The band edge of a layered potential

(a) A particle on the line has H = −d²/dx² + V (ħ²/2m = 1). V is periodic, and each period has layers of widths w = (1/2, 1/2, 1/4, 1/2) and heights h = (0, 2, 8, 16). Enclose the bottom E₀ of the spectrum.
(b) As in (a), with h = (0, 4, 8, 16).
(c) As in (a), with h = (0, 6, 8, 16).

Bounds are rounded outwards (lower ones down, upper ones up), the free gap is rounded down, and the rank-one test's sum is rounded up. Percentages come from the rounded numbers as printed.

(a) The bottom belongs to a periodic function, and H ≥ V + W′ − W² for any W. The mean of V is μ = (1 + 2 + 8)/(7/4) = 44/7, an upper bound. With W′ = μ − V, W passes the interfaces at 0, 22/7, 37/7, 34/7, 0 plus a constant, so centring it gives E₀ ≥ 44/7 − (37/14)² = −137/196 > −0.70, no better than min V.

On one period −d²/dx² ≥ Δ(1 − |1⟩⟨1|), with Δ ≤ 4π²/(Σw)², the free gap, and |1⟩ the normalized constant. By Cauchy–Schwarz, H ≥ E if E < Δ and Σw/(h + Δ − E) ≤ Σw/Δ. Here 64π²/49 > 25/2 = Δ, and E = 15/4 passes the rank-one test: 2/35 + 2/43 + 1/67 + 2/99 ≤ 0.1388 ≤ 7/50. So E₀ ≥ 15/4 = 3.75.

For an upper bound let g be periodic with mean zero and g″ = V − μ, so that ∫Vg = −∫g′². At depth t in each layer, the first-order correction is
  g = −3/16 + 43t/14 − 22t²/7: ∫g′² = 1807/1176, ∫g² = 28547/376320
  g = 9/16 − t/14 − 15t²/7: ∫g′² = 331/392, ∫g² = 6127/75264
  g = −1/112 − 31t/14 + 6t²/7: ∫g′² = 787/784, ∫g² = 2489/107520
  g = −57/112 − 25t/14 + 34t²/7: ∫g′² = 1399/1176, ∫g² = 60203/376320
In all ∫g′² = 1537/336, ∫g² = 36599/107520 and ∫(V − μ)g² = 12043/15680. So 1 + (3/4)g gives E₀ ≤ 44/7 + (−7685/1792 + 108387/250880)/(7/4 + 109797/573440) < 4.30.

So 3.75 ≤ E₀ ≤ 4.30, a gap of 27% of the depth below V's mean (2.01). Numerically (uncertified) E₀ ≈ 4.274. On the same scale the lower bounds −0.70 and 3.75 miss it by 247% and 26%, and the upper bounds 6.29 and 4.30 by 100% and 1.3%.

(b) The mean of V is μ = (2 + 2 + 8)/(7/4) = 48/7, an upper bound. With W′ = μ − V, W passes the interfaces at 0, 24/7, 34/7, 32/7, 0 plus a constant, so centring it gives E₀ ≥ 48/7 − (17/7)² = 47/49 > 0.959.

Here 64π²/49 > 25/2 = Δ, and E = 13/3 passes the rank-one test: 3/49 + 3/73 + 3/194 + 3/145 ≤ 0.1385 ≤ 7/50. So E₀ ≥ 13/3 > 4.333.

At depth t in each layer, the first-order correction is
  g = −1/8 + 3t − 24t²/7: ∫g′² = 129/98, ∫g² = 2409/31360
  g = 29/56 − 3t/7 − 10t²/7: ∫g′² = 31/42, ∫g² = 1063/18816
  g = −3/56 − 13t/7 + 4t²/7: ∫g′² = 433/588, ∫g² = 4247/188160
  g = −27/56 − 11t/7 + 32t²/7: ∫g′² = 331/294, ∫g² = 12323/94080
In all ∫g′² = 47/12, ∫g² = 7711/26880 and ∫(V − μ)g² = 1049/1960. So 1 + (3/4)g gives E₀ ≤ 48/7 + (−235/64 + 9441/31360)/(7/4 + 23133/143360) < 5.094.

So 4.333 ≤ E₀ ≤ 5.094, a gap of 42% of the depth below V's mean (1.81). Numerically (uncertified) E₀ ≈ 5.0465. On the same scale the lower bounds 0.959 and 4.333 miss it by 226% and 39%, and the upper bounds 6.858 and 5.094 by 100% and 2.6%.

(c) The mean of V is μ = (3 + 2 + 8)/(7/4) = 52/7, an upper bound. With W′ = μ − V, W passes the interfaces at 0, 26/7, 31/7, 30/7, 0 plus a constant, so centring it gives E₀ ≥ 52/7 − (31/14)² = 495/196 > 2.52.

Here 64π²/49 > 25/2 = Δ, and E = 19/4 passes the rank-one test: 2/31 + 2/55 + 1/63 + 2/95 ≤ 0.1379 ≤ 7/50. So E₀ ≥ 19/4 = 4.75.

At depth t in each layer, the first-order correction is
  g = −1/16 + 41t/14 − 26t²/7: ∫g′² = 193/168, ∫g² = 29803/376320
  g = 53/112 − 11t/14 − 5t²/7: ∫g′² = 793/1176, ∫g² = 401/10752
  g = −11/112 − 3t/2 + 2t²/7: ∫g′² = 1201/2352, ∫g² = 16727/752640
  g = −51/112 − 19t/14 + 30t²/7: ∫g′² = 421/392, ∫g² = 7927/75264
In all ∫g′² = 1145/336, ∫g² = 26239/107520 and ∫(V − μ)g² = 12883/47040. So 1 + (3/4)g gives E₀ ≤ 52/7 + (−5725/1792 + 38649/250880)/(7/4 + 78717/573440) < 5.82.

So 4.75 ≤ E₀ ≤ 5.82, a gap of 63% of the depth below V's mean (1.69). Numerically (uncertified) E₀ ≈ 5.737. On the same scale the lower bounds 2.52 and 4.75 miss it by 190% and 58%, and the upper bounds 7.43 and 5.82 by 100% and 4.9%.